Tsirelson's bound for a Bell operator with 6 + 4 observables

Hermitian operators Aᵢ on one system and Bⱼ on another all square to 1. Let E₀ be the least mean of H over all such operators and all states. Does the bound for numbers ±1 still hold?
  (a) H = A₁(B₁ + B₂ + B₃ + B₄) + A₂(B₁ − B₃) + A₃(B₂ + B₃) + A₄(B₂ + B₃ − B₄) + A₅(B₂ + B₃ + B₄) + A₆(B₃ + B₄)
  (b) H = A₁(2B₁ + B₂ + B₃ + 2B₄) + A₂(B₁ − B₃) + A₃(B₂ + B₃) + A₄(2B₂ + B₃ − 2B₄) + A₅(B₂ − 2B₃ − B₄) + A₆(2B₃ − B₄)
  (c) H = A₁(B₁ + 2B₂ + B₃ + 2B₄) + A₂(3B₁ + 2B₃) + A₃(3B₂ − 2B₃) + A₄(B₂ − 2B₃ − 2B₄) + A₅(3B₂ + 2B₃ + 3B₄) + A₆(B₃ − 3B₄)

Bounds are rounded outwards (lower ones down, upper ones up). Percentages come from the rounded numbers as printed.

(a) Write H = Σ AᵢCᵢ. With numbers ±1, the best A's give −Σ|Cᵢ|, and B₁ = 1 loses nothing. The signs of the B's give Σ|Cᵢ| = 12 for ++++, 8 for +++−, 6 for ++−+, 6 for ++−−, 6 for +−++, 2 for +−+−, 8 for +−−+, 12 for +−−−. So classically H ≥ −12.

For operators, with braces for anticommutators,
  C₁² = 4 + {B₁, B₂} + {B₁, B₃} + {B₁, B₄} + {B₂, B₃} + {B₂, B₄} + {B₃, B₄}
  C₂² = 2 − {B₁, B₃}
  C₃² = 2 + {B₂, B₃}
  C₄² = 3 + {B₂, B₃} − {B₂, B₄} − {B₃, B₄}
  C₅² = 3 + {B₂, B₃} + {B₂, B₄} + {B₃, B₄}
  C₆² = 2 + {B₃, B₄}
Weights are chosen roughly in proportion to 1/√⟨Cᵢ²⟩ at a numerical minimum of ⟨H⟩. The anticommutators cancel or fit into squares: W = 2C₁² + 6C₂² + 4C₃² + 6C₄² + 3C₅² + 4C₆² = 63 + 2{B₁, B₂} − 4{B₁, B₃} + 2{B₁, B₄} + 15{B₂, B₃} − {B₂, B₄} + 3{B₃, B₄} = 100 − [2(B₁ − B₂ + 2B₃ − B₄)² + (−B₂ + B₃ + B₄)² + 10(B₂ − B₃)²] ≤ 100. As ⟨AᵢCᵢ⟩² ≤ ⟨Cᵢ²⟩, Cauchy–Schwarz gives ⟨H⟩² ≤ (1/2 + 1/6 + 1/4 + 1/6 + 1/3 + 1/4)·100 = 500/3, and E₀ ≥ −10√15/3 ≥ −12.9100.

In a singlet, spin components along unit vectors a and b have the mean product −a·b, so an Aᵢ along Cᵢ gives minus its length. With Pauli matrices Z and X, take B₁ = Z, B₂ = X, B₃ = X, B₄ = (3/5)Z + (4/5)X. Then
  C₁ = (8/5)Z + (14/5)X, of length 2√65/5
  C₂ = Z − X, of length √2
  C₃ = 2X, of length 2
  C₄ = −(3/5)Z + (6/5)X, of length 3√5/5
  C₅ = (3/5)Z + (14/5)X, of length √205/5
  C₆ = (3/5)Z + (9/5)X, of length 3√10/5
and ⟨H⟩ ≤ −12.7416, which breaks the classical bound.

Hence −12.9100 ≤ E₀ ≤ −12.7416, a gap of 23% of the trial state's violation of the classical bound (12.7416 − 12 = 0.7416).

(b) The signs of the B's give Σ|Cᵢ| = 12 for ++++, 12 for +++−, 12 for ++−+, 10 for ++−−, 12 for +−++, 6 for +−+−, 14 for +−−+, 10 for +−−−. So classically H ≥ −14.

For operators,
  C₁² = 10 + 2{B₁, B₂} + 2{B₁, B₃} + 4{B₁, B₄} + {B₂, B₃} + 2{B₂, B₄} + 2{B₃, B₄}
  C₂² = 2 − {B₁, B₃}
  C₃² = 2 + {B₂, B₃}
  C₄² = 9 + 2{B₂, B₃} − 4{B₂, B₄} − 2{B₃, B₄}
  C₅² = 6 − 2{B₂, B₃} − {B₂, B₄} + 2{B₃, B₄}
  C₆² = 5 − 2{B₃, B₄}
Then W = 2C₁² + 5C₂² + 4C₃² + 2C₄² + 4C₅² + 3C₆² = 95 + 4{B₁, B₂} − {B₁, B₃} + 8{B₁, B₄} + 2{B₂, B₃} − 8{B₂, B₄} + 2{B₃, B₄} = 121 − [(B₁ − 2B₂ + B₃ − 2B₄)² + 2(−B₁ + B₂ + 2B₄)² + 2(B₁ − B₄)²] ≤ 121. So ⟨H⟩² ≤ (1/2 + 1/5 + 1/4 + 1/2 + 1/4 + 1/3)·121 = 7381/30, and E₀ ≥ −15.6855.

Take B₁ = Z, B₂ = −(3/5)Z − (4/5)X, B₃ = −X, B₄ = Z. Then
  C₁ = (17/5)Z − (9/5)X, of length √370/5
  C₂ = Z + X, of length √2
  C₃ = −(3/5)Z − (9/5)X, of length 3√10/5
  C₄ = −(16/5)Z − (13/5)X, of length √17
  C₅ = −(8/5)Z + (6/5)X, of length 2
  C₆ = −Z − 2X, of length √5
and ⟨H⟩ ≤ −15.5178, which breaks the classical bound.

Hence −15.6855 ≤ E₀ ≤ −15.5178, a gap of 11% of the trial state's violation of the classical bound (15.5178 − 14 = 1.5178).

(c) The signs of the B's give Σ|Cᵢ| = 25 for ++++, 15 for +++−, 19 for ++−+, 15 for ++−−, 21 for +−++, 21 for +−+−, 9 for +−−+, 19 for +−−−. So classically H ≥ −25.

For operators,
  C₁² = 10 + 2{B₁, B₂} + {B₁, B₃} + 2{B₁, B₄} + 2{B₂, B₃} + 4{B₂, B₄} + 2{B₃, B₄}
  C₂² = 13 + 6{B₁, B₃}
  C₃² = 13 − 6{B₂, B₃}
  C₄² = 9 − 2{B₂, B₃} − 2{B₂, B₄} + 4{B₃, B₄}
  C₅² = 22 + 6{B₂, B₃} + 9{B₂, B₄} + 6{B₃, B₄}
  C₆² = 10 − 3{B₃, B₄}
Then W = 3C₁² + 3C₂² + 4C₃² + 4C₄² + 2C₅² + 6C₆² = 261 + 6{B₁, B₂} + 21{B₁, B₃} + 6{B₁, B₄} − 14{B₂, B₃} + 22{B₂, B₄} + 16{B₃, B₄} = 375 − [(2/7)(−3B₁ + 7B₂ + 7B₃ − 11B₄)² + (−5B₁ + 3B₃ + 2B₄)² + (38/7)(B₁ − B₄)²] ≤ 375. So ⟨H⟩² ≤ (1/3 + 1/3 + 1/4 + 1/4 + 1/2 + 1/6)·375 = 1375/2, and E₀ ≥ −5√110/2 ≥ −26.2203.

Take B₁ = Z, B₂ = (4/5)Z + (3/5)X, B₃ = (4/5)Z − (3/5)X, B₄ = Z. Then
  C₁ = (27/5)Z + (3/5)X, of length 3√82/5
  C₂ = (23/5)Z − (6/5)X, of length √565/5
  C₃ = (4/5)Z + 3X, of length √241/5
  C₄ = −(14/5)Z + (9/5)X, of length √277/5
  C₅ = 7Z + (3/5)X, of length √1234/5
  C₆ = −(11/5)Z − (3/5)X, of length √130/5
and ⟨H⟩ ≤ −25.9266, which breaks the classical bound.

Hence −26.2203 ≤ E₀ ≤ −25.9266, a gap of 32% of the trial state's violation of the classical bound (25.9266 − 25 = 0.9266).